Three proposed lower bounds for masses 9, 1 and 1 and charges −1, −1/2 and 3

In the 3D continuum (ħ = 1), three particles with masses 9, 1 and 1 and charges −1, −1/2 and 3 have
H = p₁²/18 + p₂²/2 + p₃²/2 + 1/(2r₁₂) − 3/r₁₃ − 3/(2r₂₃).
E is the bottom of the spectrum at zero total momentum, with no exchange symmetry imposed.
Test these claims.
(a) With reduced masses 0.9 and 1/2, the cross term p₁·p₂ vanishes for s orbitals and the repulsion is positive, so E ≥ −4.05 − 9/16.
(b) p₃² = (p₁ + p₂)² ≤ 2p₁² + 2p₂² decouples the particles, with masses 9/19 and 1/3. Dropping the repulsion, E ≥ −(9/19)·3²/2 − (1/3)·(3/2)²/2.
(c) Particle 1 has at least −4.05, and screens particle 2's attraction from 3/2 to 1, so E ≥ −4.05 − (1/2)·1²/2.

Final and intermediate bounds are rounded outwards (lower ones down, upper ones up), with their coefficients rounded in the safe direction and the masses around a fixed centre up. The gap comes from the printed bounds.

1. A trial state. Any state's mean energy bounds E from above. Put r₁₂ = x + y, r₁₃ = x + z, r₂₃ = y + z, with volume r₁₂r₁₃r₂₃ dx dy dz. For the weight exp(−αx − βy − γz), let Π = αβγ. In units of 1/Π³, the overlap (the integral of 1) is 2(α + β + γ)(αβ + αγ + βγ) − 4Π, and the integral of 1/r₁₂ is 2α²β² + (α + β + γ)Π. By parts, ψ = e^(−F) has ⟨p²⟩ = ⟨∇²F⟩/2. Take ψ = exp(−r₁₂ − 11r₁₃/2 − r₂₃/2).
ψ² has (α, β, γ) = (13, 3, 12), Π = 468 and overlap 2·28·231 − 4·468 = 11064. 1/r₁₂ gives 2·39² + 13104 = 16146, 1/r₁₃ gives 2·156² + 13104 = 61776 and 1/r₂₃ gives 2·36² + 13104 = 15696.
Then p₁² gives 16146 + (11/2)·61776 = 355914, p₂² gives 16146 + (1/2)·15696 = 23994 and p₃² gives (11/2)·61776 + (1/2)·15696 = 347616. The kinetic energy is (1/18)·355914 + (1/2)·23994 + (1/2)·347616 = 205578 and the net attraction is −(1/2)·16146 + 3·61776 + (3/2)·15696 = 200799.
Multiplying the exponents by λ gives ⟨H⟩ ≤ 18.5809λ² − 18.1488λ. At λ ≈ 0.4884, E ≤ −18.1488²/(4·18.5809) ≤ −4.4316.

2. A bound that holds. Since p₃² = (p₁ + p₂)² = 0.39p₁² − 39p₂²/61 + (100/61)(0.61p₁ + p₂)², the kinetic energy is at least that of masses 2.00 and 2.78 around a fixed centre. Without 1/(2r₁₂) the ground state is exp(−6r₁₃ − 4.17r₂₃), at −9 − 3.1275 = −12.1275, and the next level is 2.345625 higher. The bare ground state has ⟨r₁₂⟩ = 3/12 + 3/8.34 − (3·6² + 7·6·4.17 + 3·4.17²)/(2·10.17³) ≤ 0.4504, so by Cauchy–Schwarz 1/(2r₁₂) is at least (1/2)/0.4504 times its projector. That lifts this one state and leaves the next level where it is.
E ≥ −12.1275 + min((1/2)/0.4504, 2.345625) ≥ −11.0174.

3. The claims.
(a) comes to −4.6125, which the bounds here don't decide. The argument fails. The term p₁·p₂ takes both signs, and a correlated state can make it negative.
(b) comes to −2.5066 (rounded down), and is false: the trial state lies at least 1.925 below it. That raises the kinetic energy, where a lower bound has to lower it.
(c) comes to −4.3, and is false: the trial state lies at least 0.1316 below it. By Newton's theorem 1/(2r₂₃) is the most that a spherical cloud can repel, so this is an upper bound.

Result: −11.0174 ≤ E ≤ −4.4316. The gap is 149% of the trial state's total binding, 4.4316.